Squares of differential operators for a quartic dispersion

(a) On the line, with p = −i d/dx, let H = p⁴ + 3px²p + p² + x⁴ + 3x². Enclose E₀, the infimum of ⟨H⟩.
(b) As in (a), with H = p⁴ + 4px²p + p² + x⁴ + 3x².
(c) As in (a), with H = p⁴ + 6px²p + p² + x⁴ + 3x².

Bounds are rounded outwards (lower ones down, upper ones up). Gaps and percentages come from the rounded numbers as printed.

(a) H is real, so take ψ real. Products are reduced by parts: ∫fψψ′ = −½∫f′ψ², ∫fψ′ψ″ = −½∫f′ψ′² and ∫fψψ″ = ∫(½f″ψ² − fψ′²).

The squares
  ‖ψ″ − x²ψ + ψ‖² = ⟨p⁴ + 2px²p − 2p² + x⁴ − 2x² − 1⟩
  ‖xψ′‖² = ⟨px²p⟩
  3‖ψ′ + (5/4)xψ‖² = ⟨3p² + (75/16)x² − 15/4⟩
  (5/16)‖xψ‖² = ⟨(5/16)x²⟩
add up to ⟨H − 19/4⟩, so E₀ ≥ 19/4 = 4.75.

Mixing xψ′ into the squares does better:
  ‖ψ″ + x²ψ + (67/30)xψ′ + (37/30)ψ‖² = ⟨p⁴ + (2689/900)px²p − (47/10)p² + x⁴ − (127/30)x² + 23/30⟩
  (11/900)‖xψ′ + ψ‖² = ⟨(11/900)px²p⟩
  (57/10)‖ψ′ + (64/57)xψ‖² = ⟨(57/10)p² + (2048/285)x² − 32/5⟩
  (9/190)‖xψ‖² = ⟨(9/190)x²⟩
These add up to ⟨H − 169/30⟩, so E₀ ≥ 169/30 > 5.633.

The state e^(−3x²/5) has ⟨p⁴⟩ = 27/25, ⟨px²p⟩ = 3/4, ⟨p²⟩ = 3/5, ⟨x⁴⟩ = 25/48 and ⟨x²⟩ = 5/12, so E₀ ≤ 27/25 + 9/4 + 3/5 + 25/48 + 5/4 = 6841/1200 < 5.701.

So 5.633 ≤ E₀ ≤ 5.701, a gap of 1.6% of the height above the least value of H's Weyl symbol (4.18). Numerically (uncertified) E₀ ≈ 5.6750. On the same scale the lower bounds 4.750 and 5.633 miss it by 22% and 1.0%, and the upper by 0.62%.

(b) The squares
  ‖ψ″ − x²ψ + ψ‖² = ⟨p⁴ + 2px²p − 2p² + x⁴ − 2x² − 1⟩
  2‖xψ′‖² = ⟨2px²p⟩
  3‖ψ′ + (5/4)xψ‖² = ⟨3p² + (75/16)x² − 15/4⟩
  (5/16)‖xψ‖² = ⟨(5/16)x²⟩
add up to ⟨H − 19/4⟩, so E₀ ≥ 19/4 = 4.75.

Mixing xψ′ into the squares does better:
  ‖ψ″ + x²ψ + (39/16)xψ′ + (21/16)ψ‖² = ⟨p⁴ + (1009/256)px²p − (81/16)p² + x⁴ − (75/16)x² + 67/128⟩
  (15/256)‖xψ′ + (13/15)ψ‖² = ⟨(15/256)px²p − 13/1920⟩
  (97/16)‖ψ′ + (109/97)xψ‖² = ⟨(97/16)p² + (11881/1552)x² − 109/16⟩
  (25/776)‖xψ‖² = ⟨(25/776)x²⟩
These add up to ⟨H − 1511/240⟩, so E₀ ≥ 1511/240 > 6.295.

The state e^(−5x²/8) has ⟨p⁴⟩ = 75/64, ⟨px²p⟩ = 3/4, ⟨p²⟩ = 5/8, ⟨x⁴⟩ = 12/25 and ⟨x²⟩ = 2/5, so E₀ ≤ 75/64 + 3 + 5/8 + 12/25 + 6/5 = 10363/1600 < 6.477.

So 6.295 ≤ E₀ ≤ 6.477, a gap of 4.1% of the height above the least value of H's Weyl symbol (4.39). Numerically (uncertified) E₀ ≈ 6.3885. On the same scale the lower bounds 4.750 and 6.295 miss it by 37% and 2.1%, and the upper by 2.0%.

(c) The squares
  ‖ψ″ − x²ψ + ψ‖² = ⟨p⁴ + 2px²p − 2p² + x⁴ − 2x² − 1⟩
  4‖xψ′‖² = ⟨4px²p⟩
  3‖ψ′ + (5/4)xψ‖² = ⟨3p² + (75/16)x² − 15/4⟩
  (5/16)‖xψ‖² = ⟨(5/16)x²⟩
add up to ⟨H − 19/4⟩, so E₀ ≥ 19/4 = 4.75.

Mixing xψ′ into the squares does better:
  ‖ψ″ + x²ψ + (45/16)xψ′ + (3/2)ψ‖² = ⟨p⁴ + (1513/256)px²p − (93/16)p² + x⁴ − (87/16)x² + 1/32⟩
  (23/256)‖xψ′ + (8/23)ψ‖² = ⟨(23/256)px²p − 15/736⟩
  (109/16)‖ψ′ + (121/109)xψ‖² = ⟨(109/16)p² + (14641/1744)x² − 121/16⟩
  (37/872)‖xψ‖² = ⟨(37/872)x²⟩
These add up to ⟨H − 2779/368⟩, so E₀ ≥ 2779/368 > 7.55.

The state e^(−x²/2) has ⟨p⁴⟩ = 3/4, ⟨px²p⟩ = 3/4, ⟨p²⟩ = 1/2, ⟨x⁴⟩ = 3/4 and ⟨x²⟩ = 1/2, so E₀ ≤ 3/4 + 9/2 + 1/2 + 3/4 + 3/2 = 8.

So 7.55 ≤ E₀ ≤ 8.00, a gap of 9.5% of the height above the least value of H's Weyl symbol (4.76). Numerically (uncertified) E₀ ≈ 7.762. On the same scale the lower bounds 4.75 and 7.55 miss it by 63% and 4.5%, and the upper by 5.0%.